Ising star of five spins with a staggered mode

With Pauli matrices X, Y, Z, and no cut-off on the quanta, whose energy is the unit,
H = h + a†a + gV(a + a†), g = 0.4,
h = X₁ + X₂ + X₃ + X₄ + X₅ + 0.5(Z₁Z₂ + Z₁Z₃ + Z₁Z₄ + Z₁Z₅),
V = Z₁ − Z₂ − Z₃ − Z₄ − Z₅.
Enclose the lowest energy E.

Bounds are rounded outwards (lower ones down, upper ones up). Gaps come from the printed numbers.

h has the lowest level −5.257. With |A|² = A†A, dropping |a + gV|² leaves h − 0.16V² ≥ −7.392, where
V² = 5 − 2(Z₁Z₂ + Z₁Z₃ + Z₁Z₄ + Z₁Z₅ − Z₂Z₃ − Z₂Z₄ − Z₂Z₅ − Z₃Z₄ − Z₃Z₅ − Z₄Z₅).
The bound ignores the commutators
C = [h, V] = −2i(Y₁ − Y₂ − Y₃ − Y₄ − Y₅),
D = [V, C] = −4(X₁ + X₂ + X₃ + X₄ + X₅),
C†C = 20 − 8(Y₁Y₂ + Y₁Y₃ + Y₁Y₄ + Y₁Y₅ − Y₂Y₃ − Y₂Y₄ − Y₂Y₅ − Y₃Y₄ − Y₃Y₅ − Y₄Y₅).

Eigenstates have ⟨[H, Va]⟩ = ⟨(C − V)a − gV²⟩ = 0. Adding cg times this and its adjoint turns the square into |a + g(1 − c)V − gcC|², and leaves h − g²[(1 + c²)V² − c(1 − c)D + c²C†C]. Its lowest level, a lower bound on E for any c, is at least −7.315 at c = 0.05, −7.275 at 0.1, −7.273 at 0.15, −7.312 at 0.2 and −7.396 at 0.25 (near the best of eleven values tried, 9 ms in all). For c = 0.15 the operator is
h − 0.1636V² + 0.0204D − 0.0036C†C = −0.89 + 0.9184(X₁ + X₂ + X₃ + X₄ + X₅) + 0.0288(Y₁Y₂ + Y₁Y₃ + Y₁Y₄ + Y₁Y₅ − Y₂Y₃ − Y₂Y₄ − Y₂Y₅ − Y₃Y₄ − Y₃Y₅ − Y₄Y₅) + 0.8272(Z₁Z₂ + Z₁Z₃ + Z₁Z₄ + Z₁Z₅) − 0.3272(Z₂Z₃ + Z₂Z₄ + Z₂Z₅ + Z₃Z₄ + Z₃Z₅ + Z₄Z₅).

The adiabatic bound works with the coordinate q = (a + a†)/2 instead. The zero-point energy of an oscillator of frequency κ gives a†a ≥ (1 − κ²)q² − (1 − κ)/2, and what is left can be minimized at each q. The lowest level of h + 0.8qV is concave in q, so it lies above its chords, and its slope is at most 4 in size. At q = 0, ±0.4, …, ±2.4 it is at least −5.258, −5.838, −6.944, −8.23, −9.611, −11.05, −12.526. With κ = 0.1 the worst piece is −3.855 − 3.5975q + 0.99q² − 0.45, at q ≈ 1.817, so E ≥ −7.574. A finer and wider grid gives −7.568 at κ = 0.1, and a coherent state at q = 1.8 gives E ≤ −7.084.

Ritz gives −5.829 with 1 quantum, −6.236 with 2, −6.770 with 4, −7.094 with 8 and −7.1186570 with 16. From below, E ≥ x if every 32×32 pivot Fₙ = h + n − x − (n + 1)g²VFₙ₊₁⁻¹V is positive, where a completed square shows Fₙ ≥ n/2 for large n. With that and Ritz at 31 quanta, E is in [−7.1186589, −7.1186588] (60 ms). Relative to the shift from h's level (≈ 1.86) the gaps are 15% (square), 8.3% (commutator) and 24% (adiabatic).

uncertified means | h | V² | D | C†C
lowest level at c = 0 | −4.42 | 18.56 | 11.86 | 9.57
at c = 0.15 | −4.18 | 19.95 | 10.37 | 11.76
Ritz state, with ⟨a†a⟩ ≈ 3.1 | −3.90 | 20.81 | 8.94 | 19.28

As g varies, with the lower bounds on the left:
g | square | commutator (c) | adiabatic (κ) | E | coherent state
0.1 | −5.343 | −5.320 (0.25) | −5.335 (0.85) | [−5.299, −5.298] | −5.257
0.2 | −5.631 | −5.546 (0.25) | −5.607 (0.45) | [−5.454, −5.453] | −5.270
0.3 | −6.242 | −6.103 (0.2) | −6.271 (0.15) | [−5.918, −5.917] | −5.813
0.4 | −7.392 | −7.273 (0.15) | −7.568 (0.1) | [−7.119, −7.118] | −7.084
0.6 | −11.714 | −11.654 (0.05) | −12.074 (0.05) | [−11.588, −11.587] | −11.574
0.8 | −18.430 | −18.393 (0.03) | −18.850 (0) | [−18.354, −18.353] | −18.347